An exciton in a polarizable monolayer in a magnetic field

The Rytova–Keldysh attraction with screening length r₀ = 5 is v = ∫₀^∞ e^(−t) dt/√(r² + 25t²). In excitonic units the relative motion in the continuum plane has H = −½∇² + V, with V = −v + 0.125r² for equal masses and zero pseudomomentum in a field B = 1. Enclose E, the third level with angular momentum m = 0.

Bounds are rounded outwards (lower ones down, upper ones up), and coefficients so as to lower each tangent and raise the parabola. Gaps and percentages come from the printed numbers.

Near 0, v ≈ 0.2 ln(5.615/r) + 0.04r, and far out v ≈ 1/r − 25/r³. Since V ≥ −1/r, the Coulomb level with two nodes, n = 5/2, gives E ≥ −1²/(2·2.5²) = −2/25. V is convex in 1/r, so it lies above its tangent at r = 2.2, 1.704 − 2.98/r. Hence E ≥ 1.704 − 2.98²/(2·2.5²) ≥ 0.993. V is concave in r², so it lies below the parabola −0.268 + 0.1313r² that touches at r = 3.2. Its frequency is ω = √0.2626, so E ≤ −0.268 + 5ω ≤ 2.295.

Some values, each from the unrounded v:
r | r·v | V | tangent | parabola
0.08 | 0.0683 | −0.853 | −35.5 | −0.267
0.3 | 0.179 | −0.586 | −8.23 | −0.256
0.7 | 0.309 | −0.380 | −2.55 | −0.204
1 | 0.379 | −0.254 | −1.28 | −0.137
2 | 0.538 | 0.231 | 0.214 | 0.257
3 | 0.637 | 0.913 | 0.711 | 0.914
4 | 0.705 | 1.82 | 0.959 | 1.83
7 | 0.822 | 6.01 | 1.28 | 6.17
10 | 0.881 | 12.4 | 1.41 | 12.9

Temple's E ≥ ⟨H⟩ − variance/(ρ − ⟨H⟩) needs a floor ρ under all but three levels of m = 0. The tangent at r = 2.6, with n = 7/2, gives 2.441 − 4.753²/(2·3.5²) ≥ 1.518, which is below E. Counting nodes in a staircase below V gives ρ = 3.21.

Lehmann's and Ritz's bounds from (1 + αr)exp(−αr), with a geometric sequence of α chosen afresh in each row. The moments (uncertified) are Ritz's, and the variance is that of the mixture with the highest Temple bound. Gaps are relative to the last ⟨v⟩.
functions | first α | ratio | ⟨r⟩ | ⟨v⟩ | variance | lower | upper | gap/⟨v⟩ | seconds, given the α
3 | 1.2 | 1.2 | 2.29 | 0.357 | 0.43 | 1.1 | 2.9 | 6.8 | 0.1
4 | 1 | 1.5 | 3.03 | 0.271 | 0.75 | 1.1 | 2.6 | 5.7 | 0.03
5 | 1 | 1.2 | 2.92 | 0.267 | 0.38 | 1.92 | 2.35 | 1.6 | 0.04
7 | 0.9 | 1.2 | 2.84 | 0.265 | 0.11 | 2.167 | 2.261 | 0.36 | 0.05
10 | 0.9 | 1.2 | 2.80 | 0.265 | 0.019 | 2.224 | 2.239 | 0.057 | 0.06
14 | 1 | 1.2 | 2.81 | 0.264 | 0.0013 | 2.2353 | 2.2366 | 0.0049 | 0.08
19 | 0.7 | 1.2 | 2.81 | 0.264 | 2.2e-4 | 2.23624 | 2.23646 | 8.3e-4 | 0.1

So 2.23624 ≤ E ≤ 2.23646. Half of the variance comes from r < 5.2 with three functions, and from r < 4.1 with 19. Relative to ⟨v⟩, the earlier lower bounds fall short of the best upper one by 877% (Coulomb) and 471% (tangent).

Some low levels:
m, level | tangent | parabola | lower | upper
0, 1 | −0.1445 | 0.1714 | 0.11726 | 0.11727
1, 1 | 0.4522 | 0.7286 | 0.70474 | 0.70476
0, 2 | 0.4522 | 1.2591 | 1.20041 | 1.20049
2, 1 | 0.993 | 1.2591 | 1.24399 | 1.24403
1, 2 | 0.993 | 1.7796 | 1.74012 | 1.74031
0, 3 | 0.993 | 2.295 | 2.23624 | 2.23646
So 2p lies at least 0.495 below 2s.